A triangle in the magnetic field B = 4

The vertices are (0, 0), (4, 1) and (1, 3). Bound the lowest eigenvalue λ₁ of the continuum (−i∇ − A)², with curl A = B and hard walls.

Bounds, including that on |A|, are rounded outwards (lower ones down, upper ones up). Percentages come from the printed bounds.

The flux is 4×5.5/2π = 3.50 quanta. Take A = B(−0.6y + 0.8, 0.4x − 0.6).

corner | A/B | squared
(0, 0) | (0.8, −0.6) | 1
(4, 1) | (0.2, 1) | 1.04
(1, 3) | (−1, −0.2) | 1.04

So |A| ≤ 1.02B, and by the triangle inequality no √λₙ moves faster than 1.02 per unit of B. If the bound so carried for level n exceeds Ritz value n − 1, Lehmann–Goerisch restores tight lower bounds below n. Each step thus spends at least one level. At B = 0, where Lehmann–Goerisch starts the chain from Liu's bound on a higher level, 4.2510 ≤ λ₁ ≤ 4.2511. Each row carries one bound to the next field, checks it against the Ritz value below it, and encloses λ₁ there.

at the old B | new B | carried bound | Ritz | λ₁
λ₃₂ ≥ 88.00 | 0.02 | (√88.00 − 0.0204)² ≥ 87.61 | λ₃₁ ≤ 86.40 | 4.251 to 4.252
λ₂₉ ≥ 81.94 | 0.04 | (√81.94 − 0.0204)² ≥ 81.57 | λ₂₈ ≤ 80.11 | 4.251 to 4.252
λ₂₇ ≥ 76.91 | 0.06 | (√76.91 − 0.0204)² ≥ 76.55 | λ₂₆ ≤ 74.32 | 4.251 to 4.252
λ₂₆ ≥ 73.15 | 0.08 | (√73.15 − 0.0204)² ≥ 72.80 | λ₂₅ ≤ 72.10 | 4.251 to 4.252
λ₂₅ ≥ 70.37 | 0.1 | (√70.37 − 0.0204)² ≥ 70.02 | λ₂₄ ≤ 68.73 | 4.251 to 4.252
λ₂₄ ≥ 67.56 | 0.12 | (√67.56 − 0.0204)² ≥ 67.22 | λ₂₃ ≤ 65.46 | 4.252 to 4.253
λ₂₂ ≥ 63.80 | 0.14 | (√63.80 − 0.0204)² ≥ 63.47 | λ₂₁ ≤ 62.67 | 4.252 to 4.253
λ₂₁ ≥ 61.97 | 0.26 | (√61.97 − 0.1224)² ≥ 60.05 | λ₂₀ ≤ 59.00 | 4.256 to 4.257
λ₂₀ ≥ 58.49 | 0.3 | (√58.49 − 0.0408)² ≥ 57.86 | λ₁₉ ≤ 57.40 | 4.257 to 4.258
λ₁₉ ≥ 56.92 | 0.46 | (√56.92 − 0.1632)² ≥ 54.48 | λ₁₈ ≤ 53.97 | 4.266 to 4.267
λ₁₈ ≥ 53.48 | 0.68 | (√53.48 − 0.2244)² ≥ 50.24 | λ₁₇ ≤ 49.92 | 4.285 to 4.286
λ₁₇ ≥ 49.44 | 0.76 | (√49.44 − 0.0816)² ≥ 48.29 | λ₁₆ ≤ 47.74 | 4.293 to 4.294
λ₁₆ ≥ 47.49 | 0.88 | (√47.49 − 0.1224)² ≥ 45.81 | λ₁₅ ≤ 45.43 | 4.308 to 4.309
λ₁₅ ≥ 45.18 | 0.92 | (√45.18 − 0.0408)² ≥ 44.63 | λ₁₄ ≤ 44.21 | 4.313 to 4.314
λ₁₄ ≥ 44.03 | 1.14 | (√44.03 − 0.2244)² ≥ 41.10 | λ₁₃ ≤ 40.73 | 4.346 to 4.347
λ₁₃ ≥ 40.53 | 1.36 | (√40.53 − 0.2244)² ≥ 37.72 | λ₁₂ ≤ 37.32 | 4.387 to 4.388
λ₁₂ ≥ 37.20 | 1.54 | (√37.20 − 0.1836)² ≥ 34.99 | λ₁₁ ≤ 34.73 | 4.425 to 4.426
λ₁₁ ≥ 34.66 | 1.72 | (√34.66 − 0.1836)² ≥ 32.53 | λ₁₀ ≤ 32.39 | 4.468 to 4.469
λ₁₀ ≥ 32.29 | 2 | (√32.29 − 0.2856)² ≥ 29.12 | λ₉ ≤ 29.01 | 4.544 to 4.545
λ₉ ≥ 28.91 | 2.24 | (√28.91 − 0.2448)² ≥ 26.33 | λ₈ ≤ 26.14 | 4.617 to 4.618
λ₈ ≥ 26.10 | 2.36 | (√26.10 − 0.1224)² ≥ 24.86 | λ₇ ≤ 24.63 | 4.657 to 4.658
λ₇ ≥ 24.60 | 2.74 | (√24.60 − 0.3876)² ≥ 20.90 | λ₆ ≤ 20.65 | 4.796 to 4.797
λ₆ ≥ 20.63 | 3.1 | (√20.63 − 0.3672)² ≥ 17.42 | λ₅ ≤ 17.20 | 4.945 to 4.946
λ₅ ≥ 17.19 | 3.28 | (√17.19 − 0.1836)² ≥ 15.70 | λ₄ ≤ 15.57 | 5.025 to 5.026
λ₄ ≥ 15.56 | 3.8 | (√15.56 − 0.5304)² ≥ 11.65 | λ₃ ≤ 11.51 | 5.281 to 5.282
λ₃ ≥ 11.49 | 4 | (√11.49 − 0.204)² ≥ 10.14 | λ₂ ≤ 8.181 | 5.38788 to 5.38790

After 26 steps with 651 quintic functions (10 s), 5.38788 ≤ λ₁ ≤ 5.38790, a width of 0.0018% of the magnetic shift, which is about 5.38790 − 4.2510 = 1.1369. Also 8.180 ≤ λ₂ ≤ 8.181. The Landau bound λ₁ ≥ B reaches 74% of λ₁, and the diamagnetic bound, which is the field-free 4.2510, reaches 79%. Uncertified, the field-free state has the position covariance C ≈ [0.193, 0.005; 0.005, 0.141], so its shift B² det C/tr C ≈ 1.30 in the best linear gauge is 1.14 times the true one.